The hyperfine ground state of a donor with 25 nuclei

A spin 1/2, S₁, has H = Σ A S₁·I (model values, MHz) with 1 × ²⁰⁹Bi (I = 9/2, A = 60), 12 × ²⁹Si (I = 1/2, A = 30) and 12 × ²⁹Si (I = 1/2, A = 2). Bound the lowest energy E₀.

Bounds are rounded outwards (lower ones down, upper ones up), term by term in the sums for δ. Errors come from the printed bounds.

E₀ is at least the sum of the minima of H's parts, and for spins a ≤ b a dot product lies between −a(b+1) and ab. Nucleus by nucleus, E₀ ≥ −60×(1/2)×(9/2 + 1) − 12×30×(1/2)×(1/2 + 1) − 12×2×(1/2)×(1/2 + 1) = −453.

Call the groups' total spins S₂ to S₄. A star of bonds has no sign problem, so by Perron–Frobenius the ground state has each at its largest size, K = 9/2 for S₂, 12×1/2 = 6 for S₃ and 12×1/2 = 6 for S₄. Lieb–Mattis gives its total spin, S = |9/2 + 6 + 6 − 1/2| = 16. The collinear state gives E₀ ≤ −(1/2)×(60×9/2 + 30×6 + 2×6) = −231, and group by group E₀ ≥ −60×(1/2)×(9/2 + 1) − 30×(1/2)×(6 + 1) − 2×(1/2)×(6 + 1) = −277.

Slice the couplings into nested layers, each with one coupling to a sum of spins S(…):
  30 S₁·S₂ ≥ −30×(1/2)×(9/2 + 1) = −82.5
  28 S₁·S(2,3) ≥ −28×(1/2)×(21/2 + 1) = −161
  2 S₁·S(2,3,4) ≥ −2×(1/2)×(33/2 + 1) = −17.5
So E₀ ≥ −261.

For spin 1/2 and A > 0 the ground state has every group up and the central spin down, mixed with single flip-flops. Its energy is −ΣAK/2 − δ, where the secular equation reads δ = Σ A²K/(2ΣAK + 2δ − A). Here 2ΣAK = 924 and A²K = 60²×9/2 = 16200, 30²×6 = 5400, 2²×6 = 24. The right side falls with δ, so upper and lower bounds alternate, starting from half the largest A:
  δ ≤ 30 gives δ ≥ 16200/924 + 5400/954 + 24/982 ≥ 17.53 + 5.66 + 0.02 = 23.21
  δ ≥ 23.21 gives δ ≤ 16200/910.42 + 5400/940.42 + 24/968.42 ≤ 17.8 + 5.75 + 0.03 = 23.58
  δ ≤ 23.58 gives δ ≥ 16200/911.16 + 5400/941.16 + 24/969.16 ≥ 17.779 + 5.737 + 0.024 = 23.54
  δ ≥ 23.54 gives δ ≤ 16200/911.08 + 5400/941.08 + 24/969.08 ≤ 17.782 + 5.739 + 0.025 = 23.546
So E₀ ≥ −(924/4 + 23.546) = −254.546, and E₀ ≤ −254.54.

From above, couple spins of sizes a and b to c (a ⊗ b → c), step by step. In a coupled state Sᵢ acts as gᵢS(X) (projection theorem), with g = 1 at first. Joining X to Y adds the energy G times the product S(X)·S(Y), where G = Σ A gᵢgⱼ over the bonds between them:
  Align S(2,3) to 21/2: g = 3/7 for spin 9/2 and 4/7 for spin 6.
  S₁ with S(2,3), 1/2 ⊗ 21/2 → 10: product (110 − 0.75 − 120.75)/2 = −5.75, G = 60×(3/7) + 30×(4/7) = 300/7, energy −1725/7; g scales by (0.75 − 5.75)/110 = −1/22 and 23/22.
  S(1,2,3) with S₄, 10 ⊗ 6 → 16: product (272 − 110 − 42)/2 = 60, G = 2×(−1/22) = −1/11, energy −60/11.
So E₀ ≤ −1725/7 − 60/11 = −19395/77, with S = 16.

Diagonalizing 4 states certifies −254.5438 ≤ E₀ ≤ −254.5437 MHz. Measured from the upper end, and relative to the 23.5437 that it gains below the collinear state, the errors are 843% for nuclei, 95.4% for groups, 27% for layers, <0.01% for δ's lower bound on E₀ and 11% for the coupled state. At total Sᶻ = 16, ⟨Sᶻ⟩ ≈ −0.451 for S₁, 4.463 for S₂, 5.988 for S₃ and 6.000 for S₄.